Local energies for two electrons on a triangle with a tail

The bonds ⟨ij⟩ are 1–2, 1–3, 2–3, 3–4. An up and a down electron hop with amplitude −t, and have energy U on the same site and V on bonded sites. Enclose the lowest eigenvalue E₀ for
  (a) t = 1; U = −2; V = −4
  (b) t = 1; U = −8; V = 2
  (c) t = 2; U = −8; V = 1

Bounds are rounded outwards (lower ones down, upper ones up). Percentages come from the rounded numbers as printed.

(a) Let ψ depend on the particles' sites, in the order named. No off-diagonal element is positive, so by Perron–Frobenius some ground state is nonnegative and has every symmetry. Up to the site permutation (1 2), and exchanging the electrons, the amplitudes (with their weights) are ψ₁ on [1,1] (2), ψ₂ on [1,2] (2), ψ₃ on [1,3] (4), ψ₄ on [1,4] (4), ψ₅ on [3,3] (1), ψ₆ on [3,4] (2), ψ₇ on [4,4] (1). The weight w counts the configurations that share an amplitude. H is symmetric for the squared norm Σ wψ², and ⟨H⟩ = Σ wψ(Hψ)/Σ wψ². On the amplitudes, H acts as
  (Hψ)₁ = −2ψ₁ − 2ψ₂ − 2ψ₃
  (Hψ)₂ = −2ψ₁ − 4ψ₂ − 2ψ₃
  (Hψ)₃ = −ψ₁ − ψ₂ − 5ψ₃ − ψ₄ − ψ₅
  (Hψ)₄ = −ψ₃ − ψ₄ − ψ₆
  (Hψ)₅ = −4ψ₃ − 2ψ₅ − 2ψ₆
  (Hψ)₆ = −2ψ₄ − ψ₅ − 4ψ₆ − ψ₇
  (Hψ)₇ = −2ψ₆ − 2ψ₇
The row sums are −6, −8, −9, −3, −8, −8, −4, so E₀ ≥ −9 (Gershgorin).

For any positive ψ, the lowest level is a weighted average of the entry-by-entry ratios Hψ/ψ, as the overlap of ψ with that nonnegative ground state shows. So the least ratio is a lower bound (Barta), while ⟨H⟩ is an upper bound. ψ = (2, 3, 3, 1, 3, 2, 1) gives Hψ = (−16, −22, −24, −6, −22, −14, −6), with ratios of about −8, −7.33, −8, −6, −7.33, −7, −6. The least gives E₀ ≥ −8, and ⟨H⟩ = (−64 − 132 − 288 − 24 − 66 − 56 − 6)/(8 + 18 + 36 + 4 + 9 + 8 + 1) = −53/7 ≤ −7.5714.

ψ = (10, 13, 14, 3, 12, 6, 3) gives Hψ = (−74, −100, −108, −23, −92, −45, −18), with ratios of about −7.4, −7.69, −7.71, −7.67, −7.67, −7.5, −6. The least gives E₀ ≥ −54/7 ≥ −7.7143, and ⟨H⟩ = (−1480 − 2600 − 6048 − 276 − 1104 − 540 − 54)/(200 + 338 + 784 + 36 + 144 + 72 + 9) ≤ −7.6449.

ψ = (57, 77, 84, 18, 71, 33, 12) gives Hψ = (−436, −590, −643, −135, −544, −251, −90), with ratios of about −7.65, −7.66, −7.65, −7.5, −7.66, −7.61, −7.5. The least gives E₀ ≥ −590/77 ≥ −7.6624, and ⟨H⟩ = (−49704 − 90860 − 216048 − 9720 − 38624 − 16566 − 1080)/(6498 + 11858 + 28224 + 1296 + 5041 + 2178 + 144) ≤ −7.6504.

Hence −7.6624 ≤ E₀ ≤ −7.6504, a gap of 0.33% of the trial energy's depth below the best unsymmetrized configuration (at −4). Numerically (uncertified) E₀ ≈ −7.6506, so the lower bound has 98% of the slack.

(b) Now
  (Hψ)₁ = −8ψ₁ − 2ψ₂ − 2ψ₃
  (Hψ)₂ = −2ψ₁ + 2ψ₂ − 2ψ₃
  (Hψ)₃ = −ψ₁ − ψ₂ + ψ₃ − ψ₄ − ψ₅
  (Hψ)₄ = −ψ₃ − ψ₄ − ψ₆
  (Hψ)₅ = −4ψ₃ − 8ψ₅ − 2ψ₆
  (Hψ)₆ = −2ψ₄ − ψ₅ + 2ψ₆ − ψ₇
  (Hψ)₇ = −2ψ₆ − 8ψ₇
The row sums are −12, −2, −3, −3, −14, −2, −10, so E₀ ≥ −14.

ψ = (3, 1, 1, 1, 5, 1, 2) gives Hψ = (−28, −6, −9, −3, −46, −7, −18), with ratios of about −9.33, −6, −9, −3, −9.2, −7, −9. The least gives E₀ ≥ −28/3 ≥ −9.3334, and ⟨H⟩ = (−168 − 12 − 36 − 12 − 230 − 14 − 36)/(18 + 2 + 4 + 4 + 25 + 2 + 4) = −508/59 ≤ −8.6101.

ψ = (11, 3, 3, 1, 15, 2, 4) gives Hψ = (−100, −22, −27, −6, −136, −17, −36), with ratios of about −9.09, −7.33, −9, −6, −9.07, −8.5, −9. The least gives E₀ ≥ −100/11 ≥ −9.0910, and ⟨H⟩ = (−2200 − 132 − 324 − 24 − 2040 − 68 − 144)/(242 + 18 + 36 + 4 + 225 + 8 + 16) = −548/61 ≤ −8.9836.

ψ = (52, 12, 14, 3, 73, 9, 18) gives Hψ = (−468, −108, −126, −26, −658, −79, −162), with ratios of about −9, −9, −9, −8.67, −9.01, −8.78, −9. The least gives E₀ ≥ −658/73 ≥ −9.0137, and ⟨H⟩ = (−48672 − 2592 − 7056 − 312 − 48034 − 1422 − 2916)/(5408 + 288 + 784 + 36 + 5329 + 162 + 324) ≤ −9.0020.

Hence −9.0137 ≤ E₀ ≤ −9.0020, a gap of 1.2% of the trial energy's depth below the best unsymmetrized configuration (at −8). Numerically E₀ ≈ −9.0022, so the lower bound has 98% of the slack.

(c) Now
  (Hψ)₁ = −8ψ₁ − 4ψ₂ − 4ψ₃
  (Hψ)₂ = −4ψ₁ + ψ₂ − 4ψ₃
  (Hψ)₃ = −2ψ₁ − 2ψ₂ − ψ₃ − 2ψ₄ − 2ψ₅
  (Hψ)₄ = −2ψ₃ − 2ψ₄ − 2ψ₆
  (Hψ)₅ = −8ψ₃ − 8ψ₅ − 4ψ₆
  (Hψ)₆ = −4ψ₄ − 2ψ₅ + ψ₆ − 2ψ₇
  (Hψ)₇ = −4ψ₆ − 8ψ₇
The row sums are −16, −7, −9, −6, −20, −7, −12, so E₀ ≥ −20.

ψ = (4, 2, 2, 1, 4, 1, 1) gives Hψ = (−48, −22, −24, −8, −52, −13, −12), with ratios −12, −11, −12, −8, −13, −13, −12. The least gives E₀ ≥ −13, and ⟨H⟩ = (−384 − 88 − 192 − 32 − 208 − 26 − 12)/(32 + 8 + 16 + 4 + 16 + 2 + 1) = −942/79 ≤ −11.9240.

ψ = (15, 7, 8, 3, 20, 5, 5) gives Hψ = (−180, −85, −98, −32, −244, −57, −60), with ratios of about −12, −12.14, −12.25, −10.67, −12.2, −11.4, −12. The least gives E₀ ≥ −49/4 = −12.25, and ⟨H⟩ = (−5400 − 1190 − 3136 − 384 − 4880 − 570 − 300)/(450 + 98 + 256 + 36 + 400 + 50 + 25) = −3172/263 ≤ −12.0608.

ψ = (40, 19, 22, 7, 56, 13, 13) gives Hψ = (−484, −229, −266, −84, −676, −153, −156), with ratios of about −12.1, −12.05, −12.09, −12, −12.07, −11.77, −12. The least gives E₀ ≥ −121/10 = −12.1, and ⟨H⟩ = (−38720 − 8702 − 23408 − 2352 − 37856 − 3978 − 2028)/(3200 + 722 + 1936 + 196 + 3136 + 338 + 169) ≤ −12.0701.

Hence −12.1 ≤ E₀ ≤ −12.0701, a gap of 0.73% of the trial energy's depth below the best unsymmetrized configuration (at −8). Numerically E₀ ≈ −12.0708, so the lower bound has 98% of the slack.